A one-dimensional mixture of three Bose gases with contact repulsion

Spinless particles fill an infinite line, with ħ = 1, total density 1 and pair potentials λc δ(x − x′). We bound the ground-state energy per particle, E, at λ = 0.02, 0.1, 1 and 5.

Species | Density | Mass | c with A | c with B | c with C
A (boson) | 0.3 | 1 | 6 | 2 | 0
B (boson) | 0.2 | 1 | 2 | 4 | 4
C (boson) | 0.5 | 1 | 0 | 4 | 8

Bounds on E and e(γ) are rounded outwards (lower ones down, upper ones up). Gaps come from the printed numbers.

A Lieb–Liniger gas of density n, inverse mass μ and coupling g has the energy density μn³e(γ)/2, with γ = g/(μn). Here e rises from γ at weak coupling to π²/3, and is enclosed from its integral equation, at the unrounded γ. The lowest state of any symmetry is bosonic, so this is a lower bound for any set of species that share μ and g. Split H into such pieces, where the μ's of those that hold a species add to at most its 1/mass, and the g's of those that hold a pair to at most its λc. The pieces' energies add to a lower bound.

λ | Piece | n | μ | g | γ | e(γ) ≥ | Energy
0.02 | BC | 0.7 | 0.59 | 0.08 | 0.194 | 0.15994 | 0.016184
0.02 | A | 0.3 | 1 | 0.12 | 0.400 | 0.30291 | 0.004089
0.02 | C | 0.5 | 0.41 | 0.08 | 0.390 | 0.29656 | 0.007599
So E ≥ 0.02787. Unused coupling: AB 0.04.
0.1 | BC | 0.7 | 0.61 | 0.4 | 0.937 | 0.6077 | 0.06357
0.1 | A | 0.3 | 1 | 0.6 | 2.00 | 1.050 | 0.01418
0.1 | C | 0.5 | 0.39 | 0.4 | 2.05 | 1.067 | 0.02601
So E ≥ 0.1037. Unused coupling: AB 0.2.
1 | AB | 0.5 | 0.088 | 0.13 | 2.95 | 1.3400 | 0.0074
1 | BC | 0.7 | 0.912 | 3.87 | 6.06 | 1.9269 | 0.3014
1 | A | 0.3 | 0.912 | 5.87 | 21.5 | 2.7571 | 0.0339
1 | C | 0.5 | 0.088 | 4.13 | 93.9 | 3.1540 | 0.0173
So E ≥ 0.360. Unused coupling: AB 1.87, BC 0.13.
5 | BC | 0.7 | 1 | 20 | 28.6 | 2.875 | 0.4931
5 | A | 0.3 | 1 | 30 | 100 | 3.162 | 0.0427
So E ≥ 0.535. Unused coupling: AB 10, CC 20.

From above, a group of species shares one Lieb–Liniger wavefunction, with μ averaged over its particles and g over its pairs. Groups that overlap are independent, and add the mean field λc n n′ for each two of their species. Separate domains divide the line; n is then the density inside one, and its energy is weighted by its share.

λ | Group | Domain (share) | n | μ | g | γ | e(γ) ≤ | Energy
0.02 | A | 1 (1) | 0.3 | 1 | 0.12 | 0.400 | 0.3030 | 0.004091
0.02 | BC | 1 (1) | 0.7 | 1 | 148/1225 | 0.173 | 0.1441 | 0.024713
Mean field adds 0.002400, so E ≤ 0.03121.
0.1 | A | 1 (1) | 0.3 | 1 | 0.6 | 2.00 | 1.051 | 0.01419
0.1 | BC | 1 (1) | 0.7 | 1 | 148/245 | 0.863 | 0.5702 | 0.09779
Mean field adds 0.01200, so E ≤ 0.1240.
1 | A | 1 (0.76) | 15/38 | 1 | 6 | 15.2 | 2.580 | 0.0603
1 | C | 1 (0.76) | 25/38 | 1 | 8 | 12.2 | 2.444 | 0.2645
1 | B | 2 (0.24) | 5/6 | 1 | 4 | 4.80 | 1.736 | 0.1206
So E ≤ 0.446.
5 | A | 1 (0.74) | 15/37 | 1 | 30 | 74.0 | 3.120 | 0.0769
5 | C | 1 (0.74) | 25/37 | 1 | 40 | 59.2 | 3.079 | 0.3514
5 | B | 2 (0.26) | 10/13 | 1 | 20 | 26.0 | 2.840 | 0.1680
So E ≤ 0.597.

Method | λ = 0.02 | λ = 0.1 | λ = 1 | λ = 5
E ≥, pieces of one species (0.03 s per λ) | 0.02091 | 0.0747 | 0.210 | 0.251
E ≥, pieces of up to two species (0.07 s) | 0.02787 | 0.1037 | 0.360 | 0.535
E ≥, pieces of up to three species (0.06 s) | 0.02787 | 0.1037 | 0.360 | 0.535
E ≤, all independent | 0.03132 | 0.1268 | 0.731 | 2.852
E ≤, one group | 0.03325 | 0.1430 | 0.765 | 1.346
E ≤, all apart | 0.05535 | 0.2252 | 0.976 | 1.452
E ≤, best grouping | 0.03121 | 0.1240 | 0.446 | 0.597
best gap/upper bound | 11% | 16% | 19% | 10%